Error bounds on the inverse-distance sum at N in nitroxyl

Nitroxyl, HNO, lies in the yz plane, with z pointing from N to O and H on the +y side. It has N–H = 1.07 Å, N–O = 1.20 Å and ∠HNO = 109°. Ĥ is the Coulomb Hamiltonian of 8 electrons (8 more are frozen) in 8 orbitals: 5a′² 6a′² 1a″² 7a′² of Hartree–Fock (RHF) in cc-pVDZ, and the span of their 4 most occupied MP2 natural virtuals. Its rounded integrals define a finite-basis problem, not the continuum one. Energies are in mEh, with totals counted from E(RHF) = −129.799 Eh. The Fock levels are 5a′ −738 (54% on O), 6a′ −659 (54% on O), 1a″ −591 (57% on O), 7a′ −417 (49% on O), 2a″ 210 (56% on N), 8a′ 703, 9a′ 888 (52% on N) and 10a′ 1228. Percentages are uncertified weights of orbitals on atoms and, below, of vectors in excitations i → a of the RHF determinant (only the largest are listed).

ψ is the lowest of 924 ¹A′ states (in Cs), and A is the inverse-distance sum at N, Σ1/r over the active electrons, with r measured from the N nucleus (in a₀⁻¹). Operators are projected on these states. Enclose ⟨A⟩ in ψ from the means E, a and standard deviations σ, Δ of Ĥ, A in trial states φ: the normalized Møller–Plesset wavefunctions through a given order. A sharp floor under the second level may be used. Bounds are rounded outwards. Widths are taken from the printed bounds; other table entries, intermediate steps and diagnostics use unrounded values.

As an exception, ratios quoted in the text come from the printed numbers. Bounds on sin θ are rounded up, and the worst-case cos θ down.

The one-electron matrix of A has the rounded eigenvalues 0.41, 0.419, 0.427, 0.439, 0.54, 0.98, 1.068, 1.308. Filling the unrounded ones from either end with 4 pairs gives A₋ = 3.38 ≤ A ≤ A₊ = 7.8. Shell by shell, RHF gives 2×0.6204 (5a′) + 2×0.6703 (6a′) + 2×0.6149 (1a″) + 2×0.6337 (7a′) ≈ 5.08. The determinant's Δ² = 2×0.276² (5a′ → 8a′) + 2×0.267² (1a″ → 2a″) + 2×0.229² (7a′ → 8a′) + 2×0.222² (6a′ → 9a′) + 2×0.119² (7a′ → 10a′) + 2×0.115² (7a′ → 9a′) + … ≈ 0.785², and its σ² = 525² is 17% 6a′ 1a″ → 2a″ 9a′, 14% 1a″² → 2a″² and 12% 1a″ 7a′ → 2a″ 10a′. The second ¹A′ level (90% 7a′² → 2a″²), rounded down, is β = 235. A verified Cholesky factorization of Ĥ − β plus a rank-one term proves that only ψ lies below it (this step needs the whole matrix, and is not timed below).

Write ψ = φ cos θ + χ sin θ, with χ ⊥ φ. Any admixture of levels above β adds to the spread of φ's energy, so (Temple, Eckart) tan θ ≤ σ/(β − E), which for order 1 is 186.4/(235 + 111.9): at worst, sin θ = 0.4734 and cos θ = 0.8808. If B ⪰ 0 has mean b in φ, Cauchy–Schwarz gives ⟨B⟩ ≥ ⟨ψ|B|φ⟩²/b ≥ (b cos θ − Δ sin θ)²/b for a positive bracket (Weinhold). Here a = 5.093 and Δ = 0.6704. For B = A − 3.38 the bracket is 1.713×0.8808 − 0.6704×0.4734 = 1.191, so ⟨A⟩ ≥ 3.38 + 1.191²/1.713 ≈ 4.20. For B = 7.8 − A the bracket is 2.707×0.8808 − 0.6704×0.4734 = 2.067, so ⟨A⟩ ≤ 7.8 − 2.067²/2.707 ≈ 6.23.

The same steps for each trial state, with the milliseconds taken to find it, give:
φ | dimension | ms | E | σ | a | Δ | sin θ ≤ | lower | upper
RHF | 1 | <0.1 | 0.0 | 525 | 5.078 | 0.785 | 0.913 | A₋ | 7.75
order 1 | 87 | 1 | −111.9 | 186 | 5.093 | 0.670 | 0.474 | 4.20 | 6.23
order 2 | 625 | 2 | −121.8 | 56.6 | 5.097 | 0.658 | 0.157 | 4.85 | 5.37
order 3 | 913 | 3 | −122.9 | 22.2 | 5.091 | 0.654 | 0.0619 | 5.00 | 5.19
order 4 | 924 | 4 | −123.2 | 9.93 | 5.093 | 0.653 | 0.0278 | 5.055 | 5.131
order 6 | 924 | 5 | −123.2 | 2.46 | 5.092 | 0.652 | 0.00688 | 5.083 | 5.102
order 8 | 924 | 6 | −123.2 | 0.831 | 5.0924 | 0.652 | 0.00233 | 5.0893 | 5.0955

The RHF value, 5.07843, is first excluded by order 6, and order 8 proves that correlation in this space raises ⟨A⟩ by 0.0108 to 0.0171 a₀⁻¹. The width at order 8 is 44% of 0.0140, the distance from RHF's 5.0784 to the uncertified true 5.0924.

Diagonalization (uncertified) gives E₀ = −123.22 and ⟨A⟩ = 5.09242, and locates the slack. For some of the trial states, the table compares the bound on sin θ that an exact E₀ would allow with the true value, and then shows what the error χ is made of and how much it changes ⟨A⟩:
φ | E − E₀ | Eckart's √((E − E₀)/(β − E₀)) | true sin θ | χ | unsigned cosine of χ and (A − a)φ | linear term, sin 2θ ⟨χ, Aφ⟩ | ⟨A⟩ − a
order 1 | 11 | 0.18 | 0.081 | 63% doubles | 0.027 | −0.0029 | −0.00077
order 2 | 1.4 | 0.063 | 0.034 | 73% doubles | 0.11 | −0.0050 | −0.0046
order 3 | 0.27 | 0.028 | 0.017 | 76% doubles | 0.051 | 0.0011 | 0.0012
order 4 | 0.063 | 0.014 | 0.0093 | 83% doubles | 0.020 | −0.00025 | −0.00023
order 6 | 0.0060 | 0.0042 | 0.0036 | 92% doubles | 0.020 | 9.3×10⁻⁵ | 9.6×10⁻⁵

At order 2, the bound on sin θ is 4.6 times the truth: it allows for an error only 358 above E₀, while the root-mean-square excitation is 1650. For order 2, (A − a)φ is 92% singles and χ mainly doubles, and taking the two as parallel overstates the linear term 9.1-fold.

With order 8's sin θ ≤ 0.00233, the same quantity at some other places is bounded too:
place | range | RHF | a | Δ | lower | upper
O | [3.21, 9.18] | 6.141 | 6.1324 | 0.833 | 6.1285 | 6.1363
H | [2.36, 4.56] | 3.2878 | 3.2940 | 0.343 | 3.2924 | 3.2957

This proves the order H < N < O.

Varying N–O, with new orbitals, order 8 gives:
N–O | β − E | σ | sin θ ≤ | range | a | Δ | lower | upper
1.00 Å | 518 | 0.269 | 0.000519 | [3.74, 7.93] | 5.4103 | 0.646 | 5.4095 | 5.4110
1.20 Å | 358 | 0.831 | 0.00233 | [3.38, 7.8] | 5.0924 | 0.652 | 5.0893 | 5.0955
1.40 Å | 276 | 2.23 | 0.00808 | [3.02, 7.63] | 4.861 | 0.649 | 4.850 | 4.872
1.60 Å | 266 | 5.85 | 0.0221 | [2.68, 7.47] | 4.659 | 0.639 | 4.630 | 4.689
1.90 Å | 206 | 1.10 | 0.00535 | [2.31, 6.9] | 4.411 | 0.638 | 4.404 | 4.419

So ⟨A⟩ falls at each step from 1.00 Å to 1.90 Å.